8 to 62 fermions held together by a power-law potential in two dimensions

N identical fermions move in the two-dimensional continuum at zero total momentum, with H = Σpᵢ²/2m + Σv(rᵢⱼ) over all pairs and v(r) = r⁶. Units are ħ = m = 1. They have three spin states. Bound the bottom E of the spectrum when these hold 3 + 3 + 2, 5 + 5 + 5, 6 + 6 + 6 or 21 + 21 + 20 particles.

Bounds are rounded outwards (lower ones down, upper ones up), with each boson energy in the summary rounded up. Gaps come from the printed numbers.

Pairs. At zero total momentum H is the sum over pairs of ap² + v with a = 2/N (Hall–Post), so an even pair is above that operator's lowest even level, and an odd pair above its lowest odd one. Even pairs outnumber odd ones by at most Σ(column − row) over the Young diagram whose columns are the spin populations.
Stars. H is also half the sum, over each choice of a central particle, of the others moving independently around it in ap² + v with a = 1/(N − 1) (Lévy-Leblond). They must fill its levels by Pauli's rule. Let Fₙ be the sum of the lowest n states; labels such as 1p count the levels within a partial wave. A spin state with n particles then contributes [(N − n)Fₙ + nFₙ₋₁]/2.
Upper bounds come from determinants of oscillator orbitals, the lowest being exp(−r²/2s), filled in the order x, y, xx, xy, …. With Q quanta, their internal kinetic energy is (Q + (N − 1))/2s, and their potential energy is a sum of Talmi integrals Iₖ, the means of v in the densities r²ᵏ exp(−r²/2s). As v is convex in r², any tangent α + λr² lies below it, and that solvable problem bounds E from the same side (envelope theory).

N = 3 + 3 + 2. At a = 1/4 the even and odd levels are at least 0.922 and 2.226. The diagram gives 0, so at least 14 of the 28 pairs are odd, and E ≥ 14 × 0.922 + 14 × 2.226 ≥ 44.07. At a = 1/7 the lowest states are at or above 0.606 (1s) and 1.463 (1p ×2), so E ≥ 5 F₃ + 6 F₂ + F₁ = 5 × 3.532 + 6 × 2.069 + 1 × 0.606 ≥ 30.68. The determinant has Q = 5 and ⟨H⟩ = 6/s + 12I₀ + 12I₁ + 4I₂. At s = 0.143, I₀, I₁, … ≈ 0.1404, 0.5614, 1.404, so ⟨H⟩ ≈ 41.96 + 14.04 and E ≤ 56.00. The tangent at r = 0.839 has α ≈ −0.6976 and λ ≈ 1.487, so E ≥ 28α + 12√(16λ) ≥ 38.99.

N = 5 + 5 + 5. At a = 2/15 the even and odd levels are at least 0.575 and 1.389. The diagram gives −15, so at least 60 of the 105 pairs are odd, and E ≥ 45 × 0.575 + 60 × 1.389 ≥ 109.2. At a = 1/14 the lowest states are at or above 0.360 (1s), 0.870 (1p ×2) and 1.495 (1d ×2), so E ≥ 15 F₅ + 7.5 F₄ = 15 × 5.090 + 7.5 × 3.595 ≥ 103.3. The determinant has Q = 18 and ⟨H⟩ = 16/s + (2043/64)I₀ + (723/16)I₁ + (105/32)I₂ + (243/16)I₃ + (603/64)I₄. At s = 0.106, I₀, I₁, … ≈ 0.057169, 0.22868, 0.57169, 1.1434, 2.0009, so ⟨H⟩ ≈ 150.9 + 50.3 and E ≤ 201.2. The tangent at r = 0.833 has α ≈ −0.6682 and λ ≈ 1.444, so E ≥ 105α + 32√(30λ) ≥ 140.4.

N = 6 + 6 + 6. At a = 1/9 the even and odd levels are at least 0.502 and 1.212. The diagram gives −27, so at least 90 of the 153 pairs are odd, and E ≥ 63 × 0.502 + 90 × 1.212 ≥ 140.7. At a = 1/17 the lowest states are at or above 0.311 (1s), 0.752 (1p ×2), 1.292 (1d ×2) and 1.426 (2s), so E ≥ 18 F₆ + 9 F₅ = 18 × 5.825 + 9 × 4.399 ≥ 144.4. The determinant has Q = 24 and ⟨H⟩ = 20.5/s + 42I₀ + 69I₁ − 3I₂ + 27I₃ + 18I₄. At s = 0.0994, I₀, I₁, … ≈ 0.04714, 0.1886, 0.4714, 0.9428, 1.650, so ⟨H⟩ ≈ 206.24 + 68.73 and E ≤ 275.0. The tangent at r = 0.825 has α ≈ −0.6306 and λ ≈ 1.390, so E ≥ 153α + 41√(36λ) ≥ 193.5.

N = 21 + 21 + 20. At a = 1/31 the even and odd levels are at least 0.1986 and 0.4794. The diagram gives −549, so at least 1220 of the 1891 pairs are odd, and E ≥ 671 × 0.1986 + 1220 × 0.4794 ≥ 718.1. At a = 1/61 the lowest states are at or above 0.1195 (1s), 0.2885 (1p ×2), 0.4958 (1d ×2), 0.5473 (2s), 0.7353 (1f ×2), 0.8266 (2p ×2), 1.0034 (1g ×2), 1.1277 (2d ×2), 1.1666 (3s), 1.2972 (1h ×2), 1.4503 (2f ×2) and 1.5222 (3p ×2), so E ≥ 41 F₂₁ + 42 F₂₀ + 10 F₁₉ = 41 × 19.3274 + 42 × 17.8052 + 10 × 16.2830 ≥ 1703.0. The determinant has Q = 205 and ⟨H⟩ ≈ 133/s + (5.0677×10⁶) s³. At s = 0.0544, ⟨H⟩ ≈ 2444.9 + 815.8 and E ≤ 3260.7. The tangent at r = 0.821 has α ≈ −0.61248 and λ ≈ 1.3630, so E ≥ 1891α + 266√(124λ) ≥ 2299.9.

Summary. The first bound puts every pair in the even level. The gap is between the best lower bound and the upper one, relative to the trial state's kinetic energy.
N | no Pauli rule | parity | stars | envelope | upper bound | gap
3 + 3 + 2 | 25.81 | 44.07 | 30.68 | 38.99 | 56.00 | 28% (parity)
5 + 5 + 5 | 60.3 | 109.2 | 103.3 | 140.4 | 201.2 | 40% (envelope)
6 + 6 + 6 | 76.8 | 140.7 | 144.4 | 193.5 | 275.0 | 40% (envelope)
21 + 21 + 20 | 375.5 | 718.1 | 1703.0 | 2299.9 | 3260.7 | 39% (envelope)
Subtracting the energy of a Gaussian state of as many bosons proves that antisymmetry costs at least 44.07 − 27.19 = 16.88 for N = 8, 140.4 − 63.7 = 76.7 for N = 15, 193.5 − 80.9 = 112.6 for N = 18 and 2299.9 − 395.4 = 1904.5 for N = 62.